Building the Kantorovich potential of four electrons on 11 sites of a body-centred cubic lattice

A finite lattice model has four electrons, at most one per site. With coordinates in units of 1/√3, the sites are A (2,2,0), B (0,4,0), C (2,4,0), D (1,3,1), E (3,3,1), F (1,5,1), G (0,2,2), H (2,2,2), J (2,4,2), K (1,1,3), L (2,0,4). The Coulomb pair energy 60/r is rounded to w = 60, 52, 37, 31, 30, 24, 23, 18, 18, 17 at squared distances r² = 1, 4/3, 8/3, 11/3, 4, 19/3, 20/3, 32/3, 35/3, 12. The mean occupations are ρ = A 0.25, B 0.2, C 0.2, D 0.3, E 0.2, F 0.15, G 0.5, H 0.5, J 0.25, K 0.95, L 0.5. A plan is a mixture of configurations (lists of occupied sites) with these means, and V is the least mean repulsion of any plan. No quantum state with these occupations has less.

The pair energies are
   B  C  D  E  F  G  H  J  K  L
A 37 52 60 60 31 37 52 37 31 23
B    52 60 31 60 37 30 37 24 17
C       60 60 60 30 37 52 24 18
D          52 52 60 60 60 37 24
E             37 31 60 60 30 24
F                31 31 60 23 18
G                   52 37 60 30
H                      52 60 37
J                         31 23
K                            60

Given any potential u on the sites, call a configuration's repulsion minus its sum of u its net energy. If c is the lowest of the 330 net energies, averaging gives V ≥ c + Σ u_i ρ_i. Start from the Hartree potential Σ_{j≠i} w_ij ρ_j, rounded: u = A 147, B 127, C 141, D 179, E 155, F 132, G 159, H 176, J 152, K 136, L 124. The lowest is EFGL, with c = 171 − 155 − 132 − 159 − 124 = −399, so V ≥ −399 + 591.55 = 192.55.

If every lowest configuration has at most k electrons in a set S, but ρ(S) > k, raising u on S by δ gains δ(ρ(S) − k), until a fuller configuration ties. Each step scans many sets for an S with a large gain. It lists the configurations that are lowest, then one that ties with them soonest and its present net energy. A site written twice counts double, and is raised by 2δ.
1. S = K has ρ = 0.95 but gets none from EFGL. DEFK has 1 there, at 231 − 179 − 155 − 132 − 136 = −371, so δ = 28. Now u = (147, 127, 141, 179, 155, 132, 159, 176, 152, 164, 124), c = −399, V ≥ 219.15.
2. S = DGHJK has ρ = 2.5 but gets at most 2 from DEFK, EFGL. AGJK has 3 there, at 233 − 147 − 159 − 152 − 164 = −389, so δ = 10. Now u = (147, 127, 141, 189, 155, 132, 169, 186, 162, 174, 124), c = −419, V ≥ 224.15.
3. S = ABDGHKL has ρ = 3.2 but gets at most 3 from AGJK, DEFK. BDHK has 4 there, at 271 − 127 − 189 − 186 − 174 = −405, so δ = 14. Now u = (161, 141, 141, 203, 155, 132, 183, 200, 162, 188, 138), c = −461, V ≥ 226.95.
4. S = CKL has ρ = 1.65 but gets 1 from AGJK, BDHK, DGHL. CGHL has 2 there, at 204 − 141 − 183 − 200 − 138 = −458, so δ = 3. Now u = (161, 141, 144, 203, 155, 132, 183, 200, 162, 191, 141), c = −464, V ≥ 228.9.
5. S = ABCEFHJKL has ρ = 3.2 but gets at most 3 from AGJK, BDHK, CGHL, DGHL. BHJK has 4 there, at 234 − 141 − 200 − 162 − 191 = −460, so δ = 4. Now u = (165, 145, 148, 203, 159, 136, 183, 204, 166, 195, 145), c = −476, V ≥ 229.7.
6. S = EGHK has ρ = 2.15 but gets 2 from AGJK, BDHK, BHJK, CGHL. DEGK has 3 there, at 270 − 203 − 159 − 183 − 195 = −470, so δ = 6. Now u = (165, 145, 148, 203, 165, 136, 189, 210, 166, 201, 145), c = −488, V ≥ 230.6.
7. S = FGKL has ρ = 2.1 but gets at most 2 from AGJK, BDHK, BHJK, CGHL, DEGK. FGHL has 3 there, at 199 − 136 − 189 − 210 − 145 = −481, so δ = 7. Now u = (165, 145, 148, 203, 165, 143, 196, 210, 166, 208, 152), c = −502, V ≥ 231.3.
8. S = BCFJKL has ρ = 2.25 but gets at most 2 from AGJK, CGHL, DEGK, FGHL. BHJK has 3 there, at 234 − 145 − 210 − 166 − 208 = −495, so δ = 7. Now u = (165, 152, 155, 203, 165, 150, 196, 210, 173, 215, 159), c = −516, V ≥ 233.05.
9. S = AHKL has ρ = 2.2 but gets 2 from AGJK, BHJK, CGHL, FGHL. AFHK has 3 there, at 228 − 165 − 150 − 210 − 215 = −512, so δ = 4. Now u = (169, 152, 155, 203, 165, 150, 196, 214, 173, 219, 163), c = −524, V ≥ 233.85.
10. S = BCDEFGK has ρ = 2.5 but gets 2 from AFHK, AGJK, BHJK, CGHL, FGHL. DEKL has 3 there, at 227 − 203 − 165 − 219 − 163 = −523, so δ = 1. Now u = (169, 153, 156, 204, 166, 151, 197, 214, 173, 220, 163), c = −526, V ≥ 234.35.
11. S = ABCKL has ρ = 2.1 but gets at most 2 from AFHK, AGJK, BHJK, CGHL, DEKL, DFHK, FGHL. ABHK has 3 there, at 234 − 169 − 153 − 214 − 220 = −522, so δ = 4. Now u = (173, 157, 160, 204, 166, 151, 197, 214, 173, 224, 167), c = −534, V ≥ 234.75.
12. S = BCDFGK has ρ = 2.3 but gets 2 from ABHK, AFHK, AGJK, BHJK, BHKL, CGHL, DEKL. AFGK has 3 there, at 213 − 173 − 151 − 197 − 224 = −532, so δ = 2. Now u = (173, 159, 162, 206, 166, 153, 199, 214, 173, 226, 167), c = −538, V ≥ 235.35.
13. S = EFGHJKL has ρ = 3.05 but gets at most 3 from ABHK, AFGK, AFHK, AGJK, BHJK, BHKL, CDKL, CGHK, CGHL, DEKL, DFKL. FGHK has 4 there, at 257 − 153 − 199 − 214 − 226 = −535, so δ = 3. Now u = (173, 159, 162, 206, 169, 156, 202, 217, 176, 229, 170), c = −547, V ≥ 235.5.
14. S = ABDDGH has ρ = 2.05 but gets 2 from AFGK, AFHK, AGJK, BHJK, BHKL, CGHK, CGHL, DEKL, DFKL, FGHK. BGHL has 3 there, at 203 − 159 − 202 − 217 − 170 = −545, so δ = 2. Now u = (175, 161, 162, 210, 169, 156, 204, 219, 176, 229, 170), c = −551, V ≥ 235.6.

The lowest configurations can now be mixed into ρ, and such a plan attains the bound:
probability | configuration | repulsion | sum of u
0.25 | AGJK | 37 + 37 + 31 + 37 + 60 + 31 = 233 | 784
0.2 | BHKL | 30 + 24 + 17 + 60 + 37 + 60 = 228 | 779
0.2 | DEKL | 52 + 37 + 24 + 30 + 24 + 60 = 227 | 778
0.15 | CGHK | 30 + 37 + 24 + 52 + 60 + 60 = 263 | 814
0.05 | CGHL | 30 + 37 + 18 + 52 + 30 + 37 = 204 | 755
0.05 | DFHK | 52 + 60 + 37 + 31 + 23 + 60 = 263 | 814
0.05 | DFKL | 52 + 37 + 24 + 23 + 18 + 60 = 214 | 765
0.05 | FGHK | 31 + 31 + 23 + 52 + 60 + 60 = 257 | 808
Hence V = 0.25·233 + 0.2·228 + 0.2·227 + 0.15·263 + 0.05·204 + 0.05·263 + 0.05·214 + 0.05·257 = 235.6, which is 59.73 below the mean field, Σ_{i<j} w_ij ρ_i ρ_j ≈ 295.33. Relative to that 59.73, the gap was 72% initially, 14% after step 3, 7.2% after step 7, 1.4% after step 11 and 0.17% after step 13.